Relaxation rate of a birth–death process with stimulated and spontaneous emission

A count n = 0, 1, 2, … rises by one at rate b(n) = 6(n + 1) (stimulated and spontaneous emission) and falls by one at rate d(n) = 0.25n + 0.5n(n − 1) + 0.02n(n − 1)(n − 2) (decay + pairwise competition + three-body loss). Bound the generator's gap Δ, with no cut-off on n.

Bounds are rounded outwards (lower ones down, upper ones up), and the constant B in Hardy's inequality is rounded up. Percentages come from the printed bounds.

For any observable f, the differences f(n+1) − f(n) decay under a tridiagonal matrix whose row n is −d(n), a(n) = b(n) + d(n+1), −b(n+1). Constants drop out, so its lowest level is Δ. A positive trial vector with successive ratios v(n) gives Chen's Barta-type bound Δ ≥ inf κ(n), κ = a(n) − d(n)/v(n−1) − b(n+1)v(n).
With v = 1, κ = 0.06n² + 0.94n − 5.75, and runs −5.75, −4.75, −3.63, −2.39, −1.03, 0.45, …. Its least value is at n = 0, and gives no bound.

From π(n+1)/π(n) = b(n)/d(n+1), the equilibrium π runs 5.0×10⁻⁶, 0.00012, 0.00095, 0.0044, 0.0142, 0.0342, 0.0652, 0.1016, 0.1328, 0.1484, 0.1438, 0.1224, 0.0924, 0.0623, 0.0379, 0.0209, 0.0105, 0.0048, 0.0020, …, with median 9. Hardy's inequality gives Δ ≥ 1/(4B), where B is the largest product of a tail's probability and the resistance Σ1/(πb) between it and the median. From the unrounded π, the largest on each side are 4.96×10⁻⁶ × 34403 for n ≤ 0 and 0.354 × 0.218 for n ≥ 11. So Δ ≥ 1/(4 × 0.171) ≥ 1.46.

To force κ ≥ x, take p(n) = b(n+1)v(n) from the pivots p(n) = a(n) − x − b(n)d(n)/p(n−1):
n | b | d | a | p at x = 5.6, rounded down | at 5.7, up
0 | 6 | 0 | 6.25 | 0.65 | 0.55
1 | 12 | 0.25 | 13.5 | 3.28 | 2.35
2 | 18 | 1.5 | 21.87 | 8.03 | 4.69
3 | 24 | 3.87 | 31.48 | 14.3 | 5.98
4 | 30 | 7.48 | 42.45 | 21.1 | −0.775
5 | 36 | 12.45 | 54.9 | 28 | –
6 | 42 | 18.9 | 68.95 | 35 | –
7 | 48 | 26.95 | 84.72 | 42.1 | –
8 | 54 | 36.72 | 102.33 | 49.6 | –
9 | 60 | 48.33 | 121.9 | 57.8 | –
10 | 66 | 61.9 | 143.55 | 67.2 | –
11 | 72 | 77.55 | 167.4 | 78.7 | –
12 | 78 | 95.4 | 193.57 | – | –
As p(11) ≥ b(12), continue with v = 1. Then κ(12 + j) − 5.6 ≥ 0.06j² + 2.38j + 8.57 ≥ 0, so Δ ≥ 5.6. The pivot −0.775 shows that a finite block has a level at or below 5.7, so Δ ≤ 5.7.

The same two tests, with x optimized:
pivots kept | tail v | Δ ≥ | Δ ≤ | width over the best upper bound | seconds
3 | 1 | none | 5.76 | – | 0.04
6 | 1 | none | 5.689 | – | 0.04
9 | 1 | 3.56 | 5.672 | 37% | 0.04
11 | 1 | 5.40 | 5.664 | 4.7% | 0.04
14 | 1 | 5.6460 | 5.6544 | 0.15% | 0.04
17 | 1 | 5.64968 | 5.65046 | 0.014% | 0.04
20 | 1 | 5.64988 | 5.64993 | <0.001% | 0.04

So 5.64988 ≤ Δ ≤ 5.64993, a width of under 0.001% of the upper bound. Hardy reaches 26% of that bound. The test function n has ⟨b⟩/Var n ≈ 63.6/7.17, about 1.57 times that bound (uncertified).